Casimir bounds for Ni₄Cu₃ as a pair of butterflies sharing a body site

Sites 1, 2, 3 are Cu²⁺ (s = 1/2); sites 4, 5, 6, 7 are Ni²⁺ (s = 1). H = Σ J Sᵢ·Sⱼ over 10 bonds (model values, cm⁻¹):
J = 20 on 1–4, 1–5, 2–4, 2–5, 2–6, 2–7, 3–6, 3–7
J = 10 on 1–2, 2–3
Bound E₀, the lowest of its 648 energies, by splitting H into solvable pieces.

Bounds are rounded outwards (lower ones down, upper ones up). Gaps, the slack and its shares come from the printed numbers.

If H is a sum of pieces, E₀ is at least the sum of their lowest eigenvalues. S(A) sums the spins on the sites A, so S(A)² = Σ s(s+1) + 2Σ Sᵢ·Sⱼ. Two such spins of sizes a and b, coupled to c (written a ⊗ b → c), have S(A)·S(B) = [c(c+1) − a(a+1) − b(b+1)]/2. Images are under the 8 symmetries generated by (6 7), (4 5) and (1 3)(4 6)(5 7).

Minimizing each bond, E₀ ≥ −2×10×(1/2)×(1/2 + 1) − 8×20×(1/2)×(1 + 1) = −175. That would need S₂·S(1,3…7) = −2×0.75 − 4×1 = −5.5, below its minimum −3.

A star is a site with some of its neighbours. A linear program shares the couplings among stars:
  10 S₂·S(1,4,5,6,7) ≥ −10×(1/2)×(9/2 + 1) = −27.5; likewise S₂·S(3…7)
  20 S₁·S(4,5) ≥ −20×(1/2)×(2 + 1) = −30; likewise S₃·S(6,7)
Pairs in several pieces get their full J: 2×10 = 20 on 2–4 (and pairs equivalent by symmetry). So E₀ ≥ −2×27.5 − 2×30 = −115. Triangles such as S(1,2,4)² gain nothing. Bicliques such as S(1,2)·S(4,5) gain nothing.

S(A)², S(B)² and S(A)·S(B) commute, so mixed pieces are solvable too, bonded or not:
  10 S₂·S(1,4,5,6,7) + 0.6 S(1,4,5,6,7)² is least at 1/2 ⊗ 7/2 → 3: 10×(−2.25) + 0.6×15.75 = −13.05 [2 images]
  −1.2 S₄·S(3,6,7) + 0.3 S(3,6,7)² is least at 1 ⊗ 3/2 → 5/2: −1.2×1.5 + 0.3×3.75 = −0.675 [4 images]
  17.6 S₁·S(4,5) − 1.8 S(4,5)² is least at 1/2 ⊗ 2 → 3/2: 17.6×(−1.5) − 1.8×6 = −37.2 [2 images]
Pairs in several pieces get their full J: 17.6 + 1.2 + 2×0.6 = 20 on 1–4; 1.2 − 1.2 = 0 on 1–6; 2×10 = 20 on 2–4; 2×1.2 + 2×0.6 − 3.6 = 0 on 4–5; 2×1.2 − 2×1.2 = 0 on 4–6 (and pairs equivalent by symmetry). Subtract the squares' s(s+1) terms, 2.4×0.75 = 1.8. So E₀ ≥ −2×13.05 − 4×0.675 − 2×37.2 − 1.8 = −105.

Any state's mean energy bounds E₀ from above. A collinear state with 4, 5, 6, 7 down frustrates 1–2, 2–3 and gives −8×10 + 2×2.5 = −75. In a coupled state Sᵢ acts as gᵢS(A) (projection theorem), with g = 1 at first. Joining A to B adds the energy K times the product S(A)·S(B), where K = Σ J gᵢgⱼ over the bonds between them:
  Align S(4,5) to 2: g = 1/2.
  Align S(6,7) to 2: g = 1/2.
  S₃ with S(6,7), 1/2 ⊗ 2 → 3/2: product (3.75 − 0.75 − 6)/2 = −1.5, K = 2×20×(1/2) = 20, energy −30; g scales by (0.75 − 1.5)/3.75 = −1/5 and 6/5.
  S₁ with S(4,5), 1/2 ⊗ 2 → 3/2: product (3.75 − 0.75 − 6)/2 = −1.5, K = 2×20×(1/2) = 20, energy −30; g scales by (0.75 − 1.5)/3.75 = −1/5 and 6/5.
  S(1,4,5) with S(3,6,7), 3/2 ⊗ 3/2 → 3: product (12 − 3.75 − 3.75)/2 = 2.25, K = 0, energy 0; g scales by 1/2 and 1/2.
  S(1,3…7) with S₂, 3 ⊗ 1/2 → 5/2: product (8.75 − 12 − 0.75)/2 = −2, K = 2×10×(−1/10) + 4×20×(3/10) = 22, energy −44.
So E₀ ≤ −2×30 − 44 = −104, with S = 5/2.

method | certified E₀ | relative gap to −104.099
10 bonds | ≥ −175.00 | 68%
+ 69 stars | ≥ −115.00 | 10%
+ 4 triangles | ≥ −115.00 | 10%
+ 2 bicliques | ≥ −115.00 | 10%
8 pieces as above | ≥ −105.00 | 0.87%
SDP, ⟨O†O⟩ ≥ 0 for O linear in the spins (7 moments, <0.1 s) | ≥ −180.96 | 74%
SDP, O quadratic (43 moments, <0.1 s) | ≥ −104.114 | 0.014%
collinear | ≤ −75.00 | 28%
coupled | ≤ −104.00 | 0.095%
diagonalization (blocks ≤ 42, <0.1 s) | −104.100 to −104.099 | 0

Uncertified ⟨Sᵢ·Sⱼ⟩, averaged over images, in the ground state (coupled state in brackets): 0.209 (0.200) on 1–2, −0.749 (−0.750) on 1–4, −0.605 (−0.600) on 2–4. The last split's slack, −104.099 + 105 = 0.901, divides among its pieces by how far their means in that state (from unrounded correlations) exceed their minima:
piece | mean | minimum | share with images
−1.2 S₄·S(3,6,7) + 0.3 S(3,6,7)² | −0.525 | −0.675 | 67%
10 S₂·S(1,4,5,6,7) + 0.6 S(1,4,5,6,7)² | −12.938 | −13.05 | 25%
17.6 S₁·S(4,5) − 1.8 S(4,5)² | −37.162 | −37.2 | 8%

Diagonalization finds S = 5/2 for the ground state. It puts other total spins, led by 3/2, above −93.21, so at least 10.889 cm⁻¹ higher.